The one-dimensional soft-Coulomb model of H₅⁺

Four electrons on a continuous line repel by w(r) = 1/√(r² + 0.25), in atomic units. Fixed nuclei of charges 1, 1, 1, 1 and 1 at x = −4.25, −2.25, −0.75, 1.25 and 4.25 attract each with v(x) = −1/√((x + 4.25)² + 0.25) − 1/√((x + 2.25)² + 0.25) − 1/√((x + 0.75)² + 0.25) − 1/√((x − 1.25)² + 0.25) − 1/√((x − 4.25)² + 0.25). E is the lowest singlet, and E′ the lowest triplet. Nuclear repulsion is not included.

Bounds, including those on v, orbital energies and Onsager's cost, are rounded outwards (lower ones down, upper ones up). Gaps and the percentage recovered come from the printed numbers.

Cutting the line at ±10 with Neumann conditions can only lower E, and v ≥ −0.569 outside. With one, two, three or four electrons out there, their repulsion dropped and the rest bounded as below, the energy is at least −7.109 − 0.569 = −7.678, −5.391 − 2 × 0.569 = −6.529, −3.089 − 3 × 0.569 = −4.796 or −4 × 0.569 = −2.276. So a lower bound for |x| < 10 holds on the whole line, up to −7.678.

At the nuclei, v(−4.25) = −2 − 1/√4.25 − 1/√12.5 − 1/√30.5 − 1/√72.5 = −3.066, v(−2.25) = −1/√4.25 − 2 − 1/√2.5 − 1/√12.5 − 1/√42.5 = −3.554, v(−0.75) = −1/√12.5 − 1/√2.5 − 2 − 1/√4.25 − 1/√25.25 = −3.599, v(1.25) = −1/√30.5 − 1/√12.5 − 1/√4.25 − 2 − 1/√9.25 = −3.278 and v(4.25) = −1/√72.5 − 1/√42.5 − 1/√25.25 − 1/√9.25 − 2 = −2.799. Inside the cuts, orbitals 1 to 5 have energies of at least −3.089, −2.637, −2.336, −2.039, −1.887. Dropping w gives E ≥ −2 × 3.089 − 2 × 2.637 = −11.452.

Onsager: w is positive definite, so the four electrons with countercharges 0.6, 0.8, 0.7, 0.7 and 0.6 at −4.25, −2.25, −0.75, 1.25 and 4.25 have energy ≥ 0, self-terms included. In place of their repulsion, v becomes −0.4/√((x + 4.25)² + 0.25) − 0.2/√((x + 2.25)² + 0.25) − 0.3/√((x + 0.75)² + 0.25) − 0.3/√((x − 1.25)² + 0.25) − 0.4/√((x − 4.25)² + 0.25), at a cost of ½(4 + 0.6² + 0.8² + 0.7² + 0.7² + 0.6²)w(0) + 0.56w(1.5) + 0.97w(2) + 0.42w(3) + 0.98w(3.5) + 0.42w(5) + 0.42w(5.5) + 0.48w(6.5) + 0.36w(8.5) ≤ 7.856. The new levels inside the cuts give E ≥ −2 × 0.852 − 2 × 0.710 − 7.856 = −10.980, recovering 16% of w's effect (about 3.01).

A preliminary trial state gives E ≤ −8.41. Bazley's inequality w ≥ P[P(w + c)⁻¹P]⁻¹P − c holds for any projection P and shift c > 0. If P keeps the orbital products with energy under the cutoff −8.41 + 6c, all others stay at or above −8.41, and a finite matrix gives the bound. Projected singly, the pairs in the orbitals (1,1,2,2), even or odd under exchange, would trade means for harmonic means:
pair | number | ⟨w⟩ | 1/⟨1/(w + 0.02)⟩ − 0.02
(1,1) even | 1 | 1.037 | 0.766
(1,2) odd | 3 | 0.675 − 0.208 ≈ 0.467 | 0.387
(1,2) even | 1 | 0.675 + 0.208 ≈ 0.883 | 0.612
(2,2) even | 1 | 0.733 | 0.420
First order is about −11.452 + 1.037 + 3 × 0.467 + 0.883 + 0.733 ≈ −7.398. The cutoff −8.29 keeps 139 singlets and gives −8.467. The best trial state's main configurations in the first eight orbitals have these uncertified weights.
orbitals | energy | in that matrix's lowest state | in the best trial state
(1,1,2,4) | −2 × 3.089 − 2.637 − 2.039 = −10.854 | 0.4535 | 0.4264
(1,2,3,4) | −3.089 − 2.637 − 2.336 − 2.039 = −10.101 | 0.1220 | 0.1376
(1,1,2,5) | −2 × 3.089 − 2.637 − 1.887 = −10.702 | 0.0627 | 0.0612
(1,1,2,2) | −2 × 3.089 − 2 × 2.637 = −11.452 | 0.0595 | 0.0507
(1,2,3,5) | −3.089 − 2.637 − 2.336 − 1.887 = −9.949 | 0.0415 | 0.0473
(1,1,4,4) | −2 × 3.089 − 2 × 2.039 = −10.256 | 0.0430 | 0.0431
(1,1,5,5) | −2 × 3.089 − 2 × 1.887 = −9.952 | 0.0218 | 0.0234
all others | – | 0.1960 | 0.2103

Rayleigh–Ritz with walls at ±10 gives upper bounds, and gaps are relative to w's effect, 3.01.
c | cutoff | Neumann states | lower | upper | gap | time
0.02 | −8.29 | 139 | −8.467 | −8.426 | 1.4% | 0.12 s
0.2 | −7.21 | 374 | −8.453 | −8.434 | 0.63% | 0.24 s
0.5 | −5.41 | 1309 | −8.4441 | −8.4372 | 0.23% | 1.4 s
With fewer states, Neumann cuts at ±5 give −8.819 inside but only −9.368 outside, and walls there give −8.010. Neumann cuts at ±7 give −8.456 inside and −8.045 outside, and walls there give −8.430. Altogether −8.4441 ≤ E ≤ −8.4372.

The same method encloses the other state.
state | bound without w (inside the cuts) | main orbitals and weight | lower | upper | minus E
lowest triplet | −11.151 | (1,1,2,4), 32% | −8.436 | −8.423 | [0.0012, 0.0211]

Moving the five nuclei gives:
spacings | nuclear repulsion | that plus E | E′ − E (≥ 0 by Lieb–Mattis)
1, 0.5, 1, 2 | 6.1778 | [−5.339, −5.311] | [0.093, 0.150]
1.5, 1, 1.5, 2.5 | 4.1846 | [−5.489, −5.462] | [0.012, 0.066]
2, 1.5, 2, 3 | 3.147997 | [−5.2962, −5.2892] | [0.0012, 0.0211]
2.5, 2, 2.5, 3.5 | 2.5226 | [−5.1078, −5.0999] | [0, 0.0121]
3.5, 3, 3.5, 4.5 | 1.8065 | [−4.8651, −4.8631] | [0, 0.0032]
So along this path the total has a local minimum between (1, 0.5, 1, 2) and (2, 1.5, 2, 3).